Is the CCSD density matrix that of any state? The pentadienyl anion (C₅H₇⁻) with C1–C2 and C4–C5 at 2.3 Å, (8e, 8o)

The model geometry is planar C2v, with these bond lengths in Å: C1–C2, C4–C5 1.36; C2–C3, C3–C4 1.40; C1–H1, C5–H6 1.08; C1–H2, C5–H7 1.08; C2–H3, C4–H5 1.09; C3–H4 1.09. Angles: C4–C3–C2 124°, C1–C2–C3 128°, H3–C2–C3 116°, H1–C1–C2 122°, H2–C1–C2 122°. Dihedrals: C4–C3–C2–C1 180°, H1–C1–C2–C3 180°. From there C1–C2 and C4–C5 are set to 2.3 Å, the pieces moving rigidly. H is the Coulomb Hamiltonian of 8 electrons in the 8 natural orbitals of a ¹A₁ CASSCF/6-31G solution, with 15 inner orbitals (8 a₁, 1 b₁, 6 b₂) kept full. This finite model is defined by its integrals in double precision, and its lower bounds say nothing about the continuum.

Orbitals (C2v labels; main atomic weights):
1 (a₂): π(C1–C2, C4–C5); C2/C4 2p 84%, C1/C5 2p 14%
2 (a₁): σ(C1–C2, C4–C5); C1/C5 2p 38%, C2/C4 2p 35%
3 (b₂): σ(C1–C2, C4–C5); C1/C5 2p 45%, C2/C4 2p 32%
4 (b₁): nonbonding π; C1/C5 2p 97%
5 (a₂): π*(C1–C2, C4–C5); C1/C5 2p 86%, C2/C4 2p 13%
6 (a₁): σ*(C1–C2, C4–C5); C1/C5 2p 33%, C2/C4 2p 31%, C2/C4 2s 17%
7 (b₂): σ*(C1–C2, C4–C5); C2/C4 2p 48%, C1/C5 2p 25%
8 (b₁): π*(C2–C3, C3–C4); C2/C4 2p 49%, C3 2p 44%

The determinant Φ with occupations |22220000⟩ lies at −192.6687 hartree. E is H's lowest singlet eigenvalue, in millihartree (mEh) from there, and −E will be called the correlation energy. Which positivity conditions do the CCSD moments break, and does that take the CCSD energy below E?

Energy bounds are rounded outwards (lower ones down, upper ones up), and the Hartree–Fock, MP2, CCSD and CCSD(T) energies towards E. The bounds' gaps, and the percentages that follow, come from the printed numbers.

⟨H⟩ is linear in the one- and two-electron density matrices (the moments), so its minimum under conditions that every state obeys is a lower bound, here certified in interval arithmetic. The minimizing moments are called the optimum. With annihilators a, occupations n = a†a and their total N, ⟨B†B⟩ ≥ 0 for any linear combination B of monomials aa (D), a†a† (Q) or a†a (G). For aaa (T1) or a†aa (T2), the three-electron terms cancel in ⟨B†B + BB†⟩ ≥ 0. The moments are spin-invariant, and obey the sum rules ⟨X(N − 8)⟩ = ⟨XS_z⟩ = 0 for X = 1 or a†a.

Full CI (468 ¹A₁ functions) gives a state Ψ with the leading weights |22220000⟩ 0.458, |22202000⟩ 0.290, |22111100⟩ 0.036, |21120110⟩ 0.029, |21211010⟩ 0.022, |21102110⟩ 0.022. Ψ proves E ≤ −317.13 and is numerically exact, so a lower bound's gap to that is its own slack. MP2, CCSD (iterated from the CISD amplitudes) and CCSD(T) are floating-point values for the same H, on the restricted Hartree–Fock solution that Φ relaxes to. Its HOMO–LUMO gap is 0.24 hartree. In mEh from Φ, it lies at −74.36, MP2 at −154.23, CCSD at −270.06 and CCSD(T) at −325.09. Counted from Hartree–Fock, as is usual, the correlation energy would be only 242.77 mEh, and the shares of −E below would be 1.3 times as large.

The CCSD moments are symmetrized matrix elements between its left (Λ) and right states. They obey the sum rules and give its energy, but since the two states differ, squares need not be positive. Like the optima, they are uncertified. In this selection, n with no arrow counts both spins, and S is an orbital's spin.
rounded mean of | Ψ | CCSD | DQG+T1+T2 | DQG
n₁ | 1.895 | 1.807 | 1.852 | 1.775
n₂ | 1.840 | 1.861 | 1.831 | 1.837
n₃ | 1.806 | 1.824 | 1.792 | 1.786
n₄ | 1.202 | 1.666 | 1.245 | 1.254
n₅ | 0.814 | 0.407 | 0.775 | 0.731
n₆ | 0.200 | 0.184 | 0.245 | 0.324
n₇ | 0.157 | 0.146 | 0.173 | 0.200
n₈ | 0.085 | 0.105 | 0.087 | 0.094
a†₅↑a†₅↓a₄↓a₄↑ | −0.435 | −0.225 | −0.411 | −0.413
a†₆↑a†₆↓a₃↓a₃↑ | −0.152 | −0.104 | −0.152 | −0.155
a†₈↑a†₈↓a₁↓a₁↑ | −0.141 | −0.061 | −0.131 | −0.141
S₆·S₇ | −0.041 | −0.030 | −0.042 | −0.033
S₂·S₃ | −0.040 | −0.028 | −0.039 | −0.027

An eigenvalue is the least value of a condition's mean square over B with coefficients of norm 1. For the CCSD moments:
condition | eigenvalue | its operator B
D | −0.013 | 0.64 a₅↓a₅↑ − 0.53 a₆↓a₆↑ + 0.27 a₅↓a₁↑ − 0.27 a₅↑a₁↓ + 0.21 a₁↓a₁↑ + …
Q | −0.028 | 0.93 a†₁↑a†₁↓ + 0.24 a†₅↑a†₅↓ + 0.11 a†₄↑a†₈↓ − 0.11 a†₄↓a†₈↑ − 0.11 a†₂↑a†₂↓ + …
G | −0.11 | 0.46 a†₁↑a₅↑ + 0.46 a†₁↓a₅↓ − 0.32 a†₃↑a₇↑ − 0.32 a†₃↓a₇↓ − 0.30 a†₂↑a₆↑ + …
T1 | −0.041 | 0.57 a₆↑a₁↓a₁↑ − 0.41 a₆↑a₅↑a₁↓ + 0.37 a₆↑a₅↓a₁↑ − 0.26 a₅↓a₅↑a₂↑ + 0.22 a₈↑a₆↑a₄↓ + …
T2 | −0.11 | 0.43 a†₁↓a₅↓a₄↑ + 0.42 a†₁↑a₅↑a₄↑ − 0.22 a†₃↓a₇↓a₄↑ − 0.21 a†₂↓a₆↓a₄↑ − 0.20 a†₃↑a₇↑a₄↑ + …

CCSD violates D, for example on orbitals 1 [π(C1–C2, C4–C5)], 5 [π*(C1–C2, C4–C5)] and 8 [π*(C2–C3, C3–C4)]. Take B₁ = a₈↑a₁↑ and B₂ = a₈↑a₅↑.
rounded mean of | Ψ | CCSD
B₁†B₁ = n₁↑n₈↑ | 0.0108 | 0.0287
B₂†B₂ = n₅↑n₈↑ | 0.0154 | 0.0093
B₁†B₂ = n₈↑a†₁↑a₅↑ | −0.0053 | −0.0202
In the last column the cross term's size exceeds the Cauchy–Schwarz limit √(0.0287×0.0093) = 0.0163. For B = B₁ + 2B₂, ⟨B†B⟩ = 0.0287 + 4×0.0093 − 4×0.0202 = −0.0149, against 0.0512 in Ψ.

CCSD violates Q, for example on orbitals 1 [π(C1–C2, C4–C5)] and 5 [π*(C1–C2, C4–C5)]. Take B₁ = a†₅↑a†₅↓ and B₂ = a†₁↑a†₁↓.
rounded mean of | Ψ | CCSD
B₁†B₁ = (1−n₅↑)(1−n₅↓) = 1 − n₅↑ − n₅↓ + n₅↑n₅↓ | 0.544 | 0.703
B₂†B₂ = (1−n₁↑)(1−n₁↓) = 1 − n₁↑ − n₁↓ + n₁↑n₁↓ | 0.025 | 0.026
B₁†B₂ = a₅↓a₅↑a†₁↑a†₁↓ = a†₁↑a†₁↓a₅↓a₅↑ | −0.010 | −0.167
In the last column the cross term's size exceeds the Cauchy–Schwarz limit √(0.703×0.026) = 0.135. For B = B₁ + 4B₂, ⟨B†B⟩ = 0.703 + 16×0.026 − 8×0.167 = −0.217, against 0.864 in Ψ.

CCSD violates G, for example on orbitals 1 [π(C1–C2, C4–C5)] and 5 [π*(C1–C2, C4–C5)]. Take B₁ = a†₅↑a₁↓ and B₂ = a†₁↑a₅↓.
rounded mean of | Ψ | CCSD
B₁†B₁ = n₁↓(1−n₅↑) = n₁↓ − n₁↓n₅↑ | 0.559 | 0.733
B₂†B₂ = (1−n₁↑)n₅↓ = n₅↓ − n₁↑n₅↓ | 0.018 | 0.033
B₁†B₂ = a†₁↓a₅↑a†₁↑a₅↓ = −a†₁↑a†₁↓a₅↓a₅↑ | 0.010 | 0.167
In the last column the cross term's size exceeds the Cauchy–Schwarz limit √(0.733×0.033) = 0.156. For B = B₁ − 4B₂, ⟨B†B⟩ = 0.733 + 16×0.033 − 8×0.167 = −0.075, against 0.767 in Ψ.

CCSD violates T1, for example on orbitals 1 [π(C1–C2, C4–C5)], 5 [π*(C1–C2, C4–C5)] and 8 [π*(C2–C3, C3–C4)]. Take B₁ = a₈↑a₅↓a₅↑ and B₂ = a₈↑a₁↓a₁↑ (braces are anticommutators).
rounded mean of | Ψ | CCSD
{B₁†, B₁} = n₅↑n₅↓n₈↑ + (1−n₅↑)(1−n₅↓)(1−n₈↑) = 1 − n₅↑ − n₅↓ − n₈↑ + n₅↑n₅↓ + n₅↑n₈↑ + n₅↓n₈↑ | 0.538 | 0.680
{B₂†, B₂} = n₁↑n₁↓n₈↑ + (1−n₁↑)(1−n₁↓)(1−n₈↑) | 0.003 | 0.029
{B₁†, B₂} = [n₈↑ + (1−n₈↑)]a†₅↑a†₅↓a₁↓a₁↑ = a†₅↑a†₅↓a₁↓a₁↑ | −0.010 | −0.167
In the last column the cross term's size exceeds the Cauchy–Schwarz limit √(0.680×0.029) = 0.140. For B = B₁ + 4B₂, ⟨B†B + BB†⟩ = 0.680 + 16×0.029 − 8×0.167 = −0.192, against 0.506 in Ψ.

CCSD violates T2, for example on orbitals 1 [π(C1–C2, C4–C5)], 4 [nonbonding π], 5 [π*(C1–C2, C4–C5)] and 8 [π*(C2–C3, C3–C4)]. Take B₁ = a†₁↓a₈↑a₅↑, B₂ = a†₁↓a₄↑a₁↑ and B₃ = a†₅↓a₈↑a₁↑.
rounded mean of | Ψ | CCSD
{B₁†, B₁} = (1−n₁↓)n₅↑n₈↑ + n₁↓(1−n₅↑)(1−n₈↑) = n₁↓ − n₁↓n₅↑ − n₁↓n₈↑ + n₅↑n₈↑ | 0.5650 | 0.7153
{B₂†, B₂} = n₁↑(1−n₁↓)n₄↑ + (1−n₁↑)n₁↓(1−n₄↑) | 0.0200 | 0.0591
{B₃†, B₃} = n₁↑(1−n₅↓)n₈↑ + (1−n₁↑)n₅↓(1−n₈↑) | 0.0084 | 0.0424
{B₁†, B₂} = [(1−n₁↓) + n₁↓]a†₅↑a†₈↑a₄↑a₁↑ = a†₅↑a†₈↑a₄↑a₁↑ | −0.0395 | −0.0860
{B₁†, B₃} = −[n₈↑ + (1−n₈↑)]a†₅↑a†₅↓a₁↓a₁↑ = −a†₅↑a†₅↓a₁↓a₁↑ | 0.0097 | 0.1670
{B₂†, B₃} = [n₁↑ + (1−n₁↑)]a†₄↑a†₅↓a₈↑a₁↓ = a†₄↑a†₅↓a₈↑a₁↓ | −0.0002 | 0.0026
For B = B₁ + 2B₂ − 4B₃, the last column gives ⟨B†B + BB†⟩ = 0.7153 + 4×0.0591 + 16×0.0424 − 4×0.0860 − 8×0.1670 − 16×0.0026 = −0.0915, against 0.5470 in Ψ.

The lower bounds L are:
conditions | L | gap over −E | seconds
DQ | −2576.48 | 712% | 0.04
DQG | −352.55 | 11% | 0.07
DQG+T1 | −335.96 | 5.9% | 0.2
DQG+T1+T2 | −322.32 | 1.6% | 1.2
Each comes with an identity ⟨H⟩ − L = a sum of squares, which holds for any moments that obey the sum rules. Split by condition, the certificates found give, in mEh:
certificate | moments | D | Q | G | T1 | T2 | rounding | ⟨H⟩ − L
DQ | Ψ | 1042.80 | 1216.53 | – | – | – | 0.02 | 2259.35
DQ | CCSD | 1062.10 | 1244.32 | – | – | – | 0.00 | 2306.42
DQG | Ψ | 3.73 | 9.90 | 21.78 | – | – | 0.01 | 35.42
DQG | CCSD | 7.37 | 15.31 | 59.81 | – | – | 0.00 | 82.49
DQG+T1 | Ψ | 2.16 | 1.54 | 7.27 | 7.84 | – | 0.02 | 18.83
DQG+T1 | CCSD | 3.90 | 2.90 | 40.13 | 18.97 | – | 0.00 | 65.90
DQG+T1+T2 | Ψ | 0.07 | 0.12 | 1.52 | 0.32 | 3.15 | 0.01 | 5.19
DQG+T1+T2 | CCSD | 0.74 | 4.86 | 16.36 | 2.28 | 28.02 | 0.00 | 52.26

CCSD is at least 47.07 mEh above E (about 15% of −E), although no state has its moments. Only DQG+T1+T2 shows that CCSD(T) is below E, and puts it at least 2.77 mEh below (about 0.87% of −E). MP2 is at least 162.90 mEh above E (about 51% of −E).